A wire network of nine cells at flux 2/5 per square

1 2 3 ·
4 5 6 ·
7 7 8 9

Equal digits mark the unit squares of one cell, and thin wires follow the cells' outlines. With f = 2/5 flux quanta per square, bound the lowest eigenvalue λ of (−i d/ds − a)², where a is the vector potential along a wire and junctions are Kirchhoff. In a superconductor, λ sets the Little–Parks shift of Tc.

Bounds are rounded outwards (lower ones down, upper ones up). Percentages come from the printed bounds.

From the picture's lower left corner, the junctions are at A(1, 3), B(2, 3), C(0, 2), D(1, 2), E(2, 2), F(3, 2), G(0, 1), H(1, 1), I(2, 1), J(3, 1), K(2, 0), L(3, 0). A ring of length P whose flux is δ from an integer costs at least (2πδ/P)². Share out each wire's kinetic energy among rings:

cells enclosed | wires | P | flux | level | share | share×level ≥
1 | AC AD CD | 4 | 2/5 | π²/25 | 1/6 | 0.0657
2 | AB AD BE DE | 4 | 2/5 | π²/25 | 1/6 | 0.0657
3 | BE BF EF | 4 | 2/5 | π²/25 | 1/6 | 0.0657
4 | CD CG DH GH | 4 | 2/5 | π²/25 | 1/6 | 0.0657
6 | EF EI FJ IJ | 4 | 2/5 | π²/25 | 1/6 | 0.0657
8 | IJ IK JL KL | 4 | 2/5 | π²/25 | 1/6 | 0.0657
9 | JL JL′ | 4 | 2/5 | π²/25 | 1/6 | 0.0657
4, 5, 7 | CD CG DE EI GK IK | 8 | 8/5 | π²/100 | 2/3 | 0.0657
7, 8, 9 | GH GK HI IJ JL′ KL | 10 | 8/5 | 4π²/625 | 1/6 | 0.0105
1, 2, 4, 5 | AB AC BE CG EI GH HI | 8 | 8/5 | π²/100 | 1/6 | 0.0164
2, 3, 5, 6 | AB AD BF DH FJ HI IJ | 8 | 8/5 | π²/100 | 1/2 | 0.0493
2, 5, 6, 8 | AB AD BE DH EF FJ HI IK JL KL | 10 | 8/5 | 4π²/625 | 1/6 | 0.0105
5, 6, 7, 8, 9 | DE DH EF FJ GH GK JL′ KL | 12 | 12/5 | π²/225 | 1/6 | 0.0073

No wire's shares may exceed 1 in all, and each wire collects share×level from every ring through it. The phase θ is for later.

wire | cells beside it | ℓ | θ = 2πf∫x dy | share used | cost per probability
AB | 2 | 1 | 0 | 1 | 0.0657 + 0.0164 + 0.0493 + 0.0105 = 0.1419
AC | 1 | 2 | 0 | 1/3 | 0.0657 + 0.0164 = 0.0821
AD | 1, 2 | 1 | −4π/5 | 1 | 0.0657 + 0.0657 + 0.0493 + 0.0105 = 0.1912
BE | 2, 3 | 1 | −8π/5 | 2/3 | 0.0657 + 0.0657 + 0.0164 + 0.0105 = 0.1583
BF | 3 | 2 | −12π/5 | 2/3 | 0.0657 + 0.0493 = 0.1150
CD | 1, 4 | 1 | 0 | 1 | 0.0657 + 0.0657 + 0.0657 = 0.1971
CG | 4 | 1 | 0 | 1 | 0.0657 + 0.0657 + 0.0164 = 0.1478
DE | 2, 5 | 1 | 0 | 1 | 0.0657 + 0.0657 + 0.0073 = 0.1387
DH | 4, 5 | 1 | −4π/5 | 1 | 0.0657 + 0.0493 + 0.0105 + 0.0073 = 0.1328
EF | 3, 6 | 1 | 0 | 2/3 | 0.0657 + 0.0657 + 0.0105 + 0.0073 = 0.1492
EI | 5, 6 | 1 | −8π/5 | 1 | 0.0657 + 0.0657 + 0.0164 = 0.1478
FJ | 6 | 1 | −12π/5 | 1 | 0.0657 + 0.0493 + 0.0105 + 0.0073 = 0.1328
GH | 4, 7 | 1 | 0 | 2/3 | 0.0657 + 0.0105 + 0.0164 + 0.0073 = 0.0999
GK | 7 | 3 | 0 | 1 | 0.0657 + 0.0105 + 0.0073 = 0.0835
HI | 5, 7 | 1 | 0 | 1 | 0.0105 + 0.0164 + 0.0493 + 0.0105 = 0.0867
IJ | 6, 8 | 1 | 0 | 1 | 0.0657 + 0.0657 + 0.0105 + 0.0493 = 0.1912
IK | 7, 8 | 1 | −8π/5 | 1 | 0.0657 + 0.0657 + 0.0105 = 0.1419
JL | 8, 9 | 1 | −12π/5 | 1/2 | 0.0657 + 0.0657 + 0.0105 = 0.1419
JL′ | 9 | 3 | −16π/5 | 1/2 | 0.0657 + 0.0105 + 0.0073 = 0.0835
KL | 8 | 1 | 0 | 2/3 | 0.0657 + 0.0105 + 0.0105 + 0.0073 = 0.0940

The cheapest wire bounds the whole, so λ ≥ 0.0821, set by AC. From above, London's trial state has constant modulus. If its phase winds (0, 1, 0, 1, 0, 1, 1, 0, 0) times around the cells, its loop currents 2πj obey Kirchhoff's equations, with lengths as resistances and winding − flux as the source:

4j₁ − j₂ − j₄ = −2/5
−j₁ + 4j₂ − j₃ − j₅ = 1 − 2/5
−j₂ + 4j₃ − j₆ = −2/5
−j₁ + 4j₄ − j₅ − j₇ = 1 − 2/5
−j₂ − j₄ + 4j₅ − j₆ − j₇ = −2/5
−j₃ − j₅ + 4j₆ − j₈ = 1 − 2/5
−j₄ − j₅ + 6j₇ − j₈ = 1 − 4/5
−j₆ − j₇ + 4j₈ − j₉ = −2/5
−j₈ + 4j₉ = −2/5

Thus j ≈ (−0.024911, 0.139857, −0.033967, 0.160498, 0.018307, 0.124276, 0.048595, −0.087234, −0.121809), and Σj×(right side) ≈ 0.36434. Times 4π², over the total length 26, this gives λ ≤ 0.5533. The windings (0, 1, 0, 0, 0, 1, 1, 0, 0) give the next-lowest value, 0.5634.

Solving on each wire gives an exact count. The levels below k² number Σ⌊kℓ/π⌋ plus the negative pivots of the Hermitian matrix with diagonal Σ cot kℓ and off-diagonals −Σexp(iθ)/sin kℓ.

Here every kℓ is below π, so only the pivots count.

k | pivots, A to L | count
0.5643 | 3.63, 2.67, 3.17, 4.46, 4.56, 2.75, 1.77, 2.54, 4.37, 2.81, 0.959, 0.0045 | 0
0.5644 | 3.63, 2.67, 3.17, 4.46, 4.56, 2.75, 1.77, 2.54, 4.37, 2.81, 0.956, −0.00086 | 1

The count gives 0.31843 ≤ λ ≤ 0.31855. The rings reach 26% of that upper bound, and London's exceeds it by 74%.

The three methods at this and other fields:

flux f | rings' bound, best shares | λ | London's bound | windings
1/20 | 0.0172 | 0.0300 to 0.0301 | 0.0306 | (0, 0, 0, 0, 0, 0, 0, 0, 0)
1/10 | 0.0505 | 0.111 to 0.112 | 0.123 | (0, 0, 0, 0, 0, 0, 0, 0, 0)
1/5 | 0.111 | 0.252 to 0.253 | 0.315 | (0, 0, 0, 0, 0, 0, 1, 0, 0)
3/10 | 0.130 | 0.310 to 0.311 | 0.490 | (0, 1, 0, 0, 0, 0, 1, 0, 0)
2/5 | 0.0877 | 0.31843 to 0.31855 | 0.554 | (0, 1, 0, 1, 0, 1, 1, 0, 0)
1/2 | 0.154 | 0.291 to 0.292 | 0.497 | (0, 1, 0, 1, 0, 1, 1, 0, 1)